Which operators carry a lower bound: 4 electrons in 4 orbitals of the penta-2,4-dieniminium ion

The penta-2,4-dieniminium ion (C₅H₈N⁺, SMILES C=C/C=C/C=[NH2+], with its heavy atoms numbered from the left). Bond lengths in Å: C3–C4 1.37; C4–C5 1.40; C5–N 1.31. We keep 4 electrons in 4 delocalized RHF/6-31G orbitals, named by their main parts, and freeze the other 40. Filled in the mean field: 1 = p(C4) + p(C5) + p(N), 2 = p(C3) + p(C4) − p(N). Empty: 3 = p(C3) − p(C5) + p(N), 4 = p(C3) − p(C4) + p(C5).

Let a_p and b_p remove an up and a down electron from orbital p, and E_pq = a_p†a_q + b_p†b_q. Then H = Σ h_pq E_pq + ½ Σ (pq|rs) (E_pq E_rs − δ_qr E_ps) is defined by these rounded integrals, with h_pq = h_qp and (pq|rs) = (qp|rs) = (rs|pq). Any others are set to zero. That can drop small repulsion integrals, apart from their mean field, which we add to h. With that and the rounding, this H is only a model of the active space. Energies are in millihartree.
h11 = −1710, h22 = −1438, h33 = −1222, h44 = −1058, h12 = 54, h13 = 21, h14 = 16, h23 = 121, h24 = 50, h34 = 156
(11|11) = 457, (11|22) = 307, (11|33) = 344, (11|44) = 294, (22|22) = 363, (22|33) = 312, (22|44) = 369, (33|33) = 377, (33|44) = 352, (44|44) = 418
(12|12) = 90, (13|13) = 76, (14|14) = 37, (23|23) = 69, (24|24) = 81, (34|34) = 116
(11|12) = −84, (11|13) = 17, (11|14) = −8, (11|23) = −89, (11|24) = 4, (11|34) = −103, (22|12) = 30, (22|13) = 6, (22|14) = −24, (22|23) = 7, (22|24) = −45, (22|34) = 13, (33|12) = 3, (33|13) = −27, (33|14) = 30, (33|23) = −4, (33|24) = 24, (33|34) = −26, (44|12) = 62, (44|13) = −32, (44|14) = 2, (44|23) = 26, (44|24) = −44, (44|34) = 17
(12|13) = −50, (12|14) = 13, (12|23) = 51, (12|24) = −39, (12|34) = 42, (13|14) = −38, (13|23) = −4, (13|24) = 22, (13|34) = 33, (14|23) = 10, (14|24) = 25, (14|34) = −13, (23|24) = 13, (23|34) = 78, (24|34) = 17

E₀ is the lowest energy of this finite-basis H for N↑ = 2 up and N↓ = 2 down electrons. Write u_p = a_p†a_p and d_p = b_p†b_p for the occupations. ⟨H⟩ is linear in the moments, the expectation values of normal-ordered products, which make up the reduced density matrices (RDMs). As H is real, we can take the state to be real, so that a product and its adjoint have the same moment. We also average every state over exchanging up and down, so that ⟨d1⟩ = ⟨u1⟩ and so on. Minimizing ⟨H⟩ over all values of the moments that meet a chosen set of necessary conditions is a semidefinite program, and gives a lower bound (the variational 2-RDM method, or bootstrap).

The N-representability conditions that we impose are:
- Sum rules: ⟨(N↑ − 2)X⟩ = ⟨(N↓ − 2)X⟩ = 0, where X is 1, a_p†a_q or b_p†b_q.
- Box bounds: a product of occupations has a moment between 0 and 1, and any other moment is within ±0.5.
- ⟨A†A⟩ ≥ 0 for each single operator A that is a product of one or two creators or annihilators.
- The square O†O has ⟨O†O⟩ ≥ 0 for every real combination O of the operators in a chosen basis, so that their moment matrix ⟨A†B⟩ is positive semidefinite. It has a block for each way of changing N↑ and N↓, up to exchanging them: a†a (with b†b and 1), a†b, aa, ba, a†a†, a†b†, a and a†. Complete blocks give the P (pair), Q (hole pair) and G (particle–hole) conditions.

This H is small enough to diagonalize, so we do that first. To make a trial state, we take the main kets of the exact lowest state, and optimize and round their amplitudes. This trial state, which we don't normalize, gives an upper bound. In its kets, pq creates the singlet pair a_p†b_q† + a_q†b_p†, and pp creates a_p†b_p†.
ψ = 200|11 22⟩ − 18|11 33⟩ − 17|11 44⟩ − 17|22 33⟩ + 9|22 34⟩ + 8|11 23⟩ − 7|11 34⟩ + 6|12 44⟩ − 6|22 44⟩ − 4|13 22⟩ − 3|12 33⟩ − 3|13 24⟩ + 3|14 22⟩ + 3|33 44⟩ + 2|12 34⟩ − 2|23 44⟩
Its energy is U ≈ −4456.305, and its correlation energy, counted from its first ket, is 28. The orbitals hold 1.97, 1.96, 0.04 and 0.03 electrons. By the gap we mean U minus the lower bound, and by a gain or loss a rise or fall of the lower bound. We also use E₀ to judge our progress and decide when to stop.

We start with all 101 operators in the basis. The bound is then −4458.534, and the gap is 2.229. Adding the T1 and T2 conditions as well, ⟨O†O + OO†⟩ ≥ 0 for every cubic O, would leave 0.222. The question is which of our operators the bound needs, if we let the gap grow to a limit of about 13. Choices are made before rounding, and ties or very near ties are broken arbitrarily. Gains, losses and computed bounds follow from the rounded gaps, so a very small gain or loss shows as zero. Moments, matrix entries, weights and other diagnostics are each rounded from unrounded values, so they can disagree in the last digits, or show as zero when small. Numbers are computed in floating point unless they are called proved. Proved bounds are rounded outwards, and the windows between them come from the printed numbers, as do percentages. By the minimizer we mean the optimal moments, taken near their analytic centre if they aren't unique.

Leaving aside the smallest blocks:
block | operators | gap without it | gap with no other block
a†a | 33 | 9.47 | 24.97
a†b | 16 | 4.06 | 861
aa | 6 | 2.229 | 4186
ba | 16 | 6.58 | 1064
a†a† | 6 | 2.229 | 4186
a†b† | 16 | 6.49 | 968

The dual solution is a certificate: it writes ⟨H⟩ as the bound plus nonnegative terms, such as weighted squares. A term's slack is its value in ψ, so the slacks add up to the gap and show where the bound, or ψ, falls short. In a tight certificate, an operator's square can therefore have a large weight only if the operator nearly annihilates ψ. A certificate's split into squares isn't unique, so squares that we quote in different places can come from different splits.

These are some of the certificate's main squares:
weight | operator | slack
289 | a1†b1† + 0.37 a2†b2† − 0.33 a1†b2† − 0.33 a2†b1† + … | 0.07
230 | b3a3 + 0.68 b4a4 + 0.27 b4a2 + 0.27 b2a4 + … | 0.23
191 | a2†b2† + 0.42 a1†b2† + 0.42 a2†b1† + 0.16 a2†b3† + … | 0.19
124 | b3a4 + 0.99 b4a3 + 0.69 b4a4 + 0.47 b2a4 + … | 0.07
95 | b4a2 − 0.73 b4a4 + 0.69 b2a4 + 0.48 b4a1 + … | 0.13
48 | a2†a4 + 0.58 a1†a4 + 0.51 d3 + 0.47 d1 + … | 0.12
Since a1†b1† puts an electron into the nearly full orbital 1, it nearly annihilates ψ, and its square averages to only 0.012 there.
Since b3a3 takes an electron from the nearly empty orbital 3, it nearly annihilates ψ, and its square averages to only 0.015 there.

We first remove the whole of blocks aa, a and a†, which leaves a gap of 2.229. We then try removing each operator in turn, and drop a2†a1, u4, b1†b3, b4†b3, d4, a2†a4† and a3†a4†, which add little. That leaves a gap of 2.252. From here we remove one operator at a time. Removing an operator is like adding an infinite ε to its diagonal entry in the moment matrix. As ε grows, the bound falls at the rate Z, the operator's diagonal entry in the certificate's Gram matrix. But Z shrinks as other operators take over, at first over the range r = −Z/(dZ/dε). So Zr is a rough guide to the loss. It is usually too low, and far too low if the others can't take over fully. One extra solve gives Z and r for every operator, from the interior-point solver's Hessian on the central path at a barrier weight of gap/200. The first time, we try every removal by solving again. After that we try the four with the least Zr, five at random, and those that lost least when last tried. We take the one that loses least, and the tables show it with a random sample of the others that we tried.

Next we remove these, with the gap after each: a3†a1 → 2.272; b3a1 → 2.292; u2 → 2.313; a2†b4† → 2.343; b1a4 → 2.366.

With 75 operators left, the gap is 2.366. We try 14 removals, and show 5.
operator | Z | r | Zr | loss
1 | 17 | 0.0019 | 0.032 | 0.031
b1†b4 | 51 | 0.0039 | 0.20 | 0.145
a1†b3 | 40 | 0.00073 | 0.029 | 0.043
b3a2 | 43 | 0.0044 | 0.19 | 0.271
a1†a2† | 5.6 | 0.0061 | 0.034 | 0.034
We remove the constant. That makes d2 matter more: its loss rises from 0.040 to 0.257.

Next we remove these, with the gap after each: d1 → 2.431; a1†b3 → 2.476; a1†a2† → 2.535.

With 71 operators left, the gap is 2.535. We try 11 removals, and show 5.
operator | Z | r | Zr | loss
a2†a3 | 49 | 0.0055 | 0.27 | 0.420
a2†a4 | 27 | 0.0016 | 0.043 | 0.159
b4†b2 | 0.41 | 0.11 | 0.045 | 0.218
a1†b1 | 22 | 0.0019 | 0.042 | 0.069
a2†b1 | 7.7 | 0.0095 | 0.073 | 0.100
We remove a1†b1.
The new minimizer has ⟨a1†b4†b1a4⟩ = 0.0025 (−0.0001 in ψ; coefficient 74 in ⟨H⟩, counting every term with this moment) and ⟨a1†b3†b1a3⟩ = 0.0034 (0.0011 in ψ; coefficient 152 in ⟨H⟩). For A = a1†b1, B = a3†b3 and C = a4†b4,
⟨A†A⟩ = ⟨u1⟩ − ⟨u1d1⟩ = 0.0017
⟨A†B⟩ = −⟨a1†b3†b1a3⟩ = −0.0034, ⟨B†B⟩ = ⟨u3⟩ − ⟨u3d3⟩ = 0.005
⟨A†C⟩ = −⟨a1†b4†b1a4⟩ = −0.0025, ⟨B†C⟩ = −⟨a3†b4†b3a4⟩ = −0.0023, ⟨C†C⟩ = ⟨u4⟩ − ⟨u4d4⟩ = 0.003
So O = A + 0.7B + 0.7C has ⟨O†O⟩ = −0.0049, against 0.0027 in ψ.

Next we remove these, with the gap after each: b1†b2 → 2.699; a4†b4 → 2.773.

With 68 operators left, the gap is 2.773. We try 16 removals, and show 7.
operator | Z | r | Zr | loss
b3†b4 | 10 | 0.0046 | 0.046 | 0.121
a3†b1 | 0.20 | 0.39 | 0.078 | 0.141
a3†b4 | 22 | 0.0060 | 0.13 | 0.195
a4†b3 | 12 | 0.011 | 0.13 | 0.212
b2a1 | 0.72 | 0.50 | 0.36 | 0.64
b1a3 | 26 | 0.0084 | 0.22 | 0.42
a3†b2† | 19 | 0.0028 | 0.053 | 0.097
We remove a3†b2†. That makes a2†b3† matter more: its loss rises from 0.26 to 2.00.

With 67 operators left, the gap is 2.870. We try 9 removals, and show 6.
operator | Z | r | Zr | loss
a2†a4 | 40 | 0.0015 | 0.060 | 0.13
b3†b1 | 1.9 | 0.26 | 0.49 | 1.33
a3†b1 | 0.18 | 0.36 | 0.065 | 0.120
b2a3 | 25 | 0.0065 | 0.16 | 0.23
b4a4 | 196 | 0.016 | 3.1 | 5.63
a4†b2† | 19 | 0.0078 | 0.15 | 0.51
We remove a3†b1.

With 66 operators left, the gap is 2.990. We try 14 removals, and show 7.
operator | Z | r | Zr | loss
a2†a4 | 48 | 0.0017 | 0.082 | 0.14
a4†a2 | 1.0 | 0.16 | 0.16 | 0.57
b3†b2 | 0.42 | 0.23 | 0.10 | 0.16
b3†b4 | 10 | 0.0039 | 0.039 | 0.11
b4†b2 | 0.64 | 0.11 | 0.070 | 0.28
a2†b1 | 6.6 | 0.015 | 0.10 | 0.19
a2†b3 | 37 | 0.0069 | 0.26 | 0.71
We remove b3†b4.
The new minimizer has ⟨u3u4⟩ = 0.008 (0.001 in ψ) and ⟨a1†b4†b3a2⟩ = 0.0027 (0.0002 in ψ; coefficient 168 in ⟨H⟩). For A = b3†b4, B = a1†a2, C = a4†a3 and D = b2†b1,
⟨A†A⟩ = ⟨u4⟩ − ⟨u3u4⟩ = 0.0095
⟨A†B⟩ = ⟨a1†b4†b3a2⟩ = 0.0027, ⟨B†B⟩ = ⟨u2⟩ − ⟨u1u2⟩ = 0.0090
⟨A†C⟩ = ⟨a3†b3†b4a4⟩ = 0.0084, ⟨B†C⟩ = ⟨a1†a3†a4a2⟩ = −0.0050, ⟨C†C⟩ = ⟨u3⟩ − ⟨u3u4⟩ = 0.016
⟨A†D⟩ = ⟨a1†a3†a4a2⟩ = −0.0050, ⟨B†D⟩ = ⟨a1†b1†b2a2⟩ = 0.0066, ⟨C†D⟩ = ⟨a1†b4†b3a2⟩ = 0.0027, ⟨D†D⟩ = ⟨u1⟩ − ⟨u1u2⟩ = 0.017
So O = A − 0.9B − 0.8C + 0.7D has ⟨O†O⟩ = −0.0085, against 0.016 in ψ.

Next we remove b3†b2, which leaves a gap of 3.25.

With 64 operators left, the gap is 3.25. We try 11 removals, and show 7.
operator | Z | r | Zr | loss
a1†a3 | 116 | 0.0063 | 0.73 | 1.93
a2†a4 | 60 | 0.0034 | 0.20 | 0.31
a4†a1 | 0.26 | 0.39 | 0.10 | 0.15
a4†a2 | 1.0 | 0.25 | 0.25 | 0.59
a4†a3 | 13 | 0.012 | 0.16 | 0.20
b1†b4 | 36 | 0.0069 | 0.25 | 0.33
b2a3 | 27 | 0.0053 | 0.14 | 0.19
We remove a4†a1.

Next we remove these, with the gap after each: b2†b4 → 3.56; b1†b4 → 3.70.

With 61 operators left, the gap is 3.70. We try 16 removals, and show 8.
operator | Z | r | Zr | loss
a3†a2 | 1.1 | 0.53 | 0.58 | 1.12
u3 | 27 | 0.0088 | 0.24 | 0.41
b2†b1 | 14 | 0.010 | 0.14 | 0.23
b4†b2 | 1.6 | 0.36 | 0.58 | 1.12
a1†b2 | 22 | 0.011 | 0.24 | 0.41
a2†b1 | 8.0 | 0.015 | 0.12 | 0.18
b1a3 | 26 | 0.012 | 0.31 | 0.53
a3†b1† | 117 | 0.0015 | 0.18 | 77.3
We remove a2†b1.
The new minimizer has ⟨u2⟩ = 0.974 (0.979 in ψ) and ⟨d2a1†a2⟩ = 0.0039 (0.0026 in ψ; coefficient 120 in ⟨H⟩). For A = a1†b2, B = a2†b2, C = a2†b1 and D = a3†b3,
⟨A†A⟩ = ⟨u2⟩ − ⟨u1d2⟩ = 0.0087
⟨A†B⟩ = −⟨d2a1†a2⟩ = −0.0039, ⟨B†B⟩ = ⟨u2⟩ − ⟨u2d2⟩ = 0.0038
⟨A†C⟩ = −⟨a1†b1†b2a2⟩ = −0.0075, ⟨B†C⟩ = ⟨a1†a2⟩ − ⟨d2a1†a2⟩ = −0.0026, ⟨C†C⟩ = ⟨u1⟩ − ⟨u1d2⟩ = 0.0151
⟨A†D⟩ = −⟨a1†b3†b2a3⟩ = −0.0023, ⟨B†D⟩ = −⟨a2†b3†b2a3⟩ = 0.0004, ⟨C†D⟩ = −⟨a1†b3†b2a3⟩ = −0.0023, ⟨D†D⟩ = ⟨u3⟩ − ⟨u3d3⟩ = 0.005
So O = A + B + 0.7C + 0.5D has ⟨O†O⟩ = −0.0043, against 0.0070 in ψ.

Next we remove these, with the gap after each: a2†b2 → 4.14; a1†b2 → 4.41; b2†b1 → 4.74; b1a3 → 5.17.

With 56 operators left, the gap is 5.17. We try 15 removals, and show 7.
operator | Z | r | Zr | loss
u3 | 36 | 0.015 | 0.54 | 0.80
a4†a2 | 0.45 | 0.67 | 0.30 | 0.50
a4†a3 | 23 | 0.021 | 0.48 | 0.60
d3 | 43 | 0.012 | 0.52 | 0.78
b2a1 | 0.73 | 0.51 | 0.37 | 0.73
a1†b3† | 88 | 0.0023 | 0.20 | 78.0
a2†b3† | 77 | 0.048 | 3.7 | 43.4
We remove a4†a2.

Next we remove these, with the gap after each: a4†b1 → 6.20; a3†b2 → 6.40; a2†b3 → 6.43; a2†b4 → 6.58; a4†b2 → 6.72; u3 → 7.06; d3 → 7.18; d2 → 7.54.

With 47 operators left, the gap is 7.54. We try 10 removals, and show 7.
operator | Z | r | Zr | loss
u1 | 0.15 | 0.83 | 0.12 | 0.08
a2†a3 | 22 | 0.050 | 1.1 | 3.29
b4†b2 | 1.9 | 0.51 | 1.0 | 1.33
a3†b3 | 101 | 0.032 | 3.2 | 9.16
b2a1 | 1.0 | 0.35 | 0.35 | 0.73
b1a2 | 1.0 | 0.33 | 0.33 | 0.69
a1†b4† | 64 | 0.0033 | 0.21 | 38.2
We remove u1.

Next we remove b1a2, which leaves a gap of 8.34.

With 45 operators left, the gap is 8.34. We try 17 removals, and show 6.
operator | Z | r | Zr | loss
a4†b3 | 5.8 | 0.064 | 0.37 | 0.75
b2a4 | 77 | 0.011 | 0.85 | 83.6
a1†a3† | 265 | 0.032 | 8.5 | 5.29
a2†a3† | 46 | 0.016 | 0.74 | 1.57
a3†b4† | 2.0 | 0.58 | 1.2 | 2.16
a4†b4† | 4.1 | 0.70 | 2.9 | 4.62
We remove a4†b3.
The new minimizer has ⟨a1†b3†b4a4⟩ = 0.034 (−0.001 in ψ; coefficient −52 in ⟨H⟩), ⟨u3⟩ = 0.032, ⟨u4⟩ = 0.020, ⟨u1d4⟩ = 0.008 and ⟨u3d4⟩ = 0.009. For O = a1†b4 + 0.9 a4†b3,
⟨O†O⟩ = [⟨u4⟩ − ⟨u1d4⟩] + 0.81[⟨u3⟩ − ⟨u3d4⟩] − 1.8⟨a1†b3†b4a4⟩ = 0.012 + 0.019 − 0.061 = −0.030, against 0.020 in ψ.

Next we remove these, with the gap after each: a3†b4 → 10.37; a2†a3† → 11.76.

Every removal that we try now would take the gap past our limit, so we stop. A check of all the removals shows that the cheapest, of b4†b2, would raise it to 13.32. We end with these 42 operators, for which the bound is −4468.07 and the gap is 11.76:
Block a†a: a1†a2, a1†a3, a1†a4, a2†a3, a2†a4, a3†a2, a3†a4, a4†a3, b2†b3, b3†b1, b4†b1, b4†b2
Block a†b: a1†b4, a3†b3
Block ba: all but b3a1, b1a2, b1a3 and b1a4
Block a†a†: a1†a3†, a1†a4†
Block a†b†: all but a2†b4† and a3†b2†

Losses don't add. Two operators that can stand in for each other lose more together than the sum, and two that need each other lose less. We try a random 40 of the 665 pairs that share an orbital or a block. These are the three that lose most relative to the sum, the two that lose least, and three more at random:
A | B | without A | without B | without both
a1†a2 | a3†a4 | 3.01 | 12.83 | 153.2
a1†a2 | b2†b3 | 3.01 | 5.37 | 7.45
a1†a2 | b2a2 | 3.01 | 10.39 | 19.2
a1†a2 | a2†b2† | 3.01 | 101.7 | 206.3
b2†b3 | a2†b2† | 5.37 | 101.7 | 212.1
b3†b1 | b3a2 | 2.98 | 2.84 | 4.87
b3a2 | a1†b2† | 2.84 | 169.5 | 241.9
b2a4 | a1†b4† | 82.0 | 39.1 | 169.8

The sum-of-squares certificate for the conditions that we chose, rounded to rational numbers and verified in exact arithmetic, proves E₀ ≥ −4468.07. These are some of its main squares:
weight | operator | slack
285 | a1†b1† − 0.41 a1†b2† − 0.33 a2†b3† + 0.3 a2†b2† + … | 0.4
208 | b3a3 + 0.54 b4a4 + 0.38 b4a2 + 0.34 b4a1 + … | 0.6
202 | a2†a4 − 0.4 a1†a2 − 0.4 a2†a3 − 0.31 a4†a3 + … | 1.4
150 | a2†b2† + 0.38 a2†b3† + 0.36 a1†b2† − 0.23 a4†b2† + … | 1.1
140 | b4a3 + 0.82 b3a4 + 0.5 b2a3 + 0.46 b4a2 + … | 0.8
115 | b4a4 − 0.75 b4a1 − 0.41 b2a4 − 0.37 b4a2 + … | 1.1

With the trial state, we have proved −4468.07 ≤ E₀ ≤ −4456.30, a window of 11.77, or 42% of ψ's correlation energy. Our earlier diagonalization gave E₀ ≈ −4456.53, so the lower bound is off by 11.54 and the upper by 0.23.